Hydrogen in a spherical cavity: local-energy bounds

In atomic units, H = −½∇² − 1/r acts in the 3D continuum region r < 4, with ψ = 0 at r = 4. Bound E, the lowest level with ℓ = 1, from both sides. Levels are counted within that sector.

Bounds, including intermediate ones, are rounded outwards (lower ones down, upper ones up). Gaps and shortfalls come from the printed numbers.

Removing the wall at r = 4 lowers every level, to the Coulomb level n = 1 + 1 = 2, so E ≥ −1²/(2·2²) = −0.1250. A share 0.45 of the kinetic energy holds −1/r above its level n = 2, −0.125/0.45. The other 0.55 sees the empty cavity, whose lowest level exceeds 0.6309, so E ≥ 0.55·0.6309 − 0.125/0.45 ≥ 0.06921. The tangent 1/r ≤ (27/32)/r² + 8/27 turns the empty cavity's Bessel order 3/2 into 3/4. That function's first positive zero exceeds 3.491, so E ≥ 3.491²/32 − 8/27 ≥ 0.08454.

Put r = 4x and write the radial function as r f(x). On 0 < x < 1,
  Hf = [−x f″ − 4f′ − 8f]/(32x).
The boundary condition is f(1) = 0. If f > 0 inside, E lies between the extremes of the local energy e = Hf/f (Barta). For e to stay finite, f needs f′(0) = −2f(0) (the cusp) and f″(1) = −4f′(1).

For f = a₀ + a₁x + a₂x² + a₃x³ that means 2a₀ + a₁ = 0, a₀ + a₁ + a₂ + a₃ = 0 and 2a₁ + 5a₂ + 9a₃ = 0, so f = 4 − 8x + 5x² − x³ = (1 − x)(4 − 4x + x²). Then e = (7 − 4x)/(64 − 64x + 16x²), which is least at x = 0 and greatest at x = 1, so 7/64 ≤ E ≤ 0.1875.

Degree 5 allows:
  f = (1 − x)(21 − 21x + 3x² + 3x³ − x⁴) = 21 − 42x + 24x² − 4x⁴ + x⁵,
  f′ = −42 + 48x − 16x³ + 5x⁴,
  f″ = 48 − 48x² + 20x³,
  32x·Hf = 96x − 192x² + 112x³ − 8x⁴ − 8x⁵,
  e = (12 − 12x + 2x² + x³)/(84 − 84x + 12x² + 12x³ − 4x⁴).
Expand both polynomials in x^j(1 − x)^(4 − j):
j | numerator | denominator | ratio
0 | 12 | 84 | 0.14286
1 | 36 | 252 | 0.14286
2 | 38 | 264 | 0.14394
3 | 17 | 120 | 0.14167
4 | 3 | 20 | 0.15000
The denominators are positive, so f has no other zero and e is a weighted mean of the ratios. Rows 3 and 4, rounded outwards, prove 0.14166 ≤ E ≤ 0.15000.

Degree 8 does better:
  f = (1 − x)(5081 − 5081x + 715x² + 731x³ − 220x⁴ − 41x⁵ + 25x⁶ − 3x⁷) = 5081 − 10162x + 5796x² + 16x³ − 951x⁴ + 179x⁵ + 66x⁶ − 28x⁷ + 3x⁸,
  f′ = −10162 + 11592x + 48x² − 3804x³ + 895x⁴ + 396x⁵ − 196x⁶ + 24x⁷,
  f″ = 11592 + 96x − 11412x² + 3580x³ + 1980x⁴ − 1176x⁵ + 168x⁶,
  32x·Hf = 23336x − 46656x² + 26500x³ + 448x⁴ − 4996x⁵ + 1432x⁶ − 40x⁷ − 24x⁸,
  e = (5834 − 5830x + 795x² + 907x³ − 342x⁴ + 16x⁵ + 6x⁶)/(40648 − 40648x + 5720x² + 5848x³ − 1760x⁴ − 328x⁵ + 200x⁶ − 24x⁷).
Expand both polynomials in x^j(1 − x)^(7 − j):
j | numerator | denominator | ratio
0 | 5834 | 40648 | 0.1435249
1 | 35008 | 243888 | 0.1435413
2 | 88329 | 615440 | 0.1435217
3 | 121622 | 847408 | 0.1435224
4 | 98826 | 688552 | 0.1435273
5 | 47446 | 330568 | 0.1435287
6 | 12473 | 86904 | 0.1435262
7 | 1386 | 9656 | 0.1435377
Rows 2 and 1 prove 0.1435217 ≤ E ≤ 0.1435413. Subdivision sharpens that to 0.1435248 ≤ E ≤ 0.1435377, with e least at x = 0.

The next level in the sector is Δ ≈ 1.12 higher. Polynomials fitted to flatten e about a numerical solution's energy, checked exactly, give:
degree | lower | upper | gap/Δ | seconds
5 | 0.14303 | 0.14398 | 8.5e-4 | 0.007
7 | 0.1435219 | 0.1435319 | 8.9e-6 | 0.01
9 | 0.143527061 | 0.143527105 | 3.9e-8 | 0.02

At E ≈ 0.143527 the eigenfunction's series begins 1 − 2x + 1.14x² + 0.00333x³ − 0.188x⁴ + 0.0372x⁵, and f/5081 begins 1 − 2x + 1.14x² + 0.00315x³ − 0.187x⁴ + 0.0352x⁵. The printed f of degree 8 has ⟨r⟩ ≈ 2.180, against 2.180 for the eigenfunction (both uncertified). Its bounds are 1.2e-5 Δ apart, while its mean energy agrees with E to 1e-8 Δ. The comparison bounds fall short of the best upper bound by 0.24 Δ (free atom), 0.066 Δ (shared kinetic energy) and 0.053 Δ (inverse-square tangent).

The sector's lowest level of H + gr² is concave in g, with slope ⟨r²⟩. Local-energy bounds put it above 0.148708 at g = 0.001, above 0.138331 at g = −0.001 and below 0.143528 at g = 0. The two chords give 5.180 ≤ ⟨r²⟩ ≤ 5.197.